11 repelling beads joined by 10 springs into a tree

Classical beads a to k move in three dimensions. Each of the springs ab, bc, bi, bj, bk, cd, de, df, dg, dh has the energy r²/2, and each of the 55 pairs of beads adds 1/r³, r being their distance. Springs can cross. Enclose the lowest energy E₀.

Bounds are rounded outwards (lower ones down, upper ones up), the best c down, and energies in other dimensions up. Unless stated otherwise, gaps come from the printed bounds, and shares of the gap are rounded so that they add up.

For any w > 0, 1/r³ ≥ m(w) − wr²/2 with m = (5/2)(w/3)^(3/5), and equality at w = 3/r⁵. Giving each pair a weight w leaves Σ m(w) plus a quadratic form in the positions, with the matrix Ω = L − L(w), where L is the springs' graph Laplacian and L(w) that of the weights. So Ω ⪰ 0 proves E₀ ≥ Σ m(w).

Equal weights. The degrees are 1, 5, 2, 5, 1, 1, 1, 1, 1, 1, 1, and det(λ − L) = λ(λ − 1)⁶(λ² − 6λ + 1)(λ² − 8λ + 11). Its lowest nonzero root, 0.17157, must cover the eigenvalue 11w of L(w), so w = 0.01559 (rounded down) and E₀ ≥ 5.85.

Paths. There are 10, 21, 8, 16 pairs at graph distances D = 1, 2, 3, 4. Try w = c/D⁵. By Cauchy–Schwarz a pair's r² is at most D times the sum of r² along a shortest path, so it loads each spring there by c/D⁴, shared equally among such paths. The loads, divided by c, are
bc cd: 1 + 5/16 + 8/81 + 16/256 = 1.4738
ab bi bj bk de df dg dh: 1 + 4/16 + 1/81 + 4/256 = 1.278
Loads up to 1 keep Ω ⪰ 0, so c ≈ 0.6785. The unrounded c gives m ≈ 1.0247, 0.1281, 0.0380, 0.0160 and E₀ ≥ 13.49. Testing Ω directly allows c = 0.7591, for 14.43.

Free weights. E is convex in the Gram matrix of the beads, so its minimum in 10 dimensions is easy to find, and its unrounded distances give the best w, here rounded down.
pairs | D | r | w | m | r in 3D
ab bi bj bk de df dg dh | 1 | 1.359 | 0.646 | 0.9950 | 1.37
bc cd | 1 | 1.431 | 0.5 | 0.8532 | 1.44
ac ce cf cg ch ci cj ck | 2 | 2.259 | 0.0509 | 0.2166 | 2.08–2.44
ai aj ak ef eg eh fg fh gh ij ik jk | 2 | 2.110 | 0.0717 | 0.2661 | 1.89–2.73
bd | 2 | 2.861 | 0.0156 | 0.1065 | 2.88
ad be bf bg bh di dj dk | 3 | 3.529 | 0.00548 | 0.0569 | 3.31–3.77
ae af ag ah ei ej ek fi fj fk gi gj gk hi hj hk | 4 | 4.132 | 0.00248 | 0.0353 | 3.69–4.59
Ω has the diagonal 0.073, 1.878, 0.593, 1.878, 0.073, 0.073, 0.073, 0.073, 0.073, 0.073, 0.073, and exact elimination finds only the positive pivots 0.07, 0.152, 0.141, 0.531, 0.0007, 0.0007, 0.0006, 0.0004, 0.0006, 0.0005. So E₀ ≥ 15.71. Weights of 14 digits (0.01 s) give 15.72, and with the best of 150 descents in 3D,
15.72 ≤ E₀ ≤ 15.99.

Relative to the upper bound, the gap is 63% with equal weights, 16% with paths, 9.8% with the best c and 1.7% with free weights. The relaxed optimum spans 7 dimensions (numerically), with Σx² = 31.6, 2.23, 2.23, 2.23, 2.23, 2.23, 2.23 along its principal axes. The trial has Σx² = 32.4, 6.50, 6.50. Of the gap, from unrounded values, under 0.1% is the quadratic form Ω, and the tangents lose over 99.9%, led by the rows of ai (77.2%), ac (12.8%) and ae (7.0%). The best energies found in 1D (30.01) and in 2D (16.88) obey the same bound.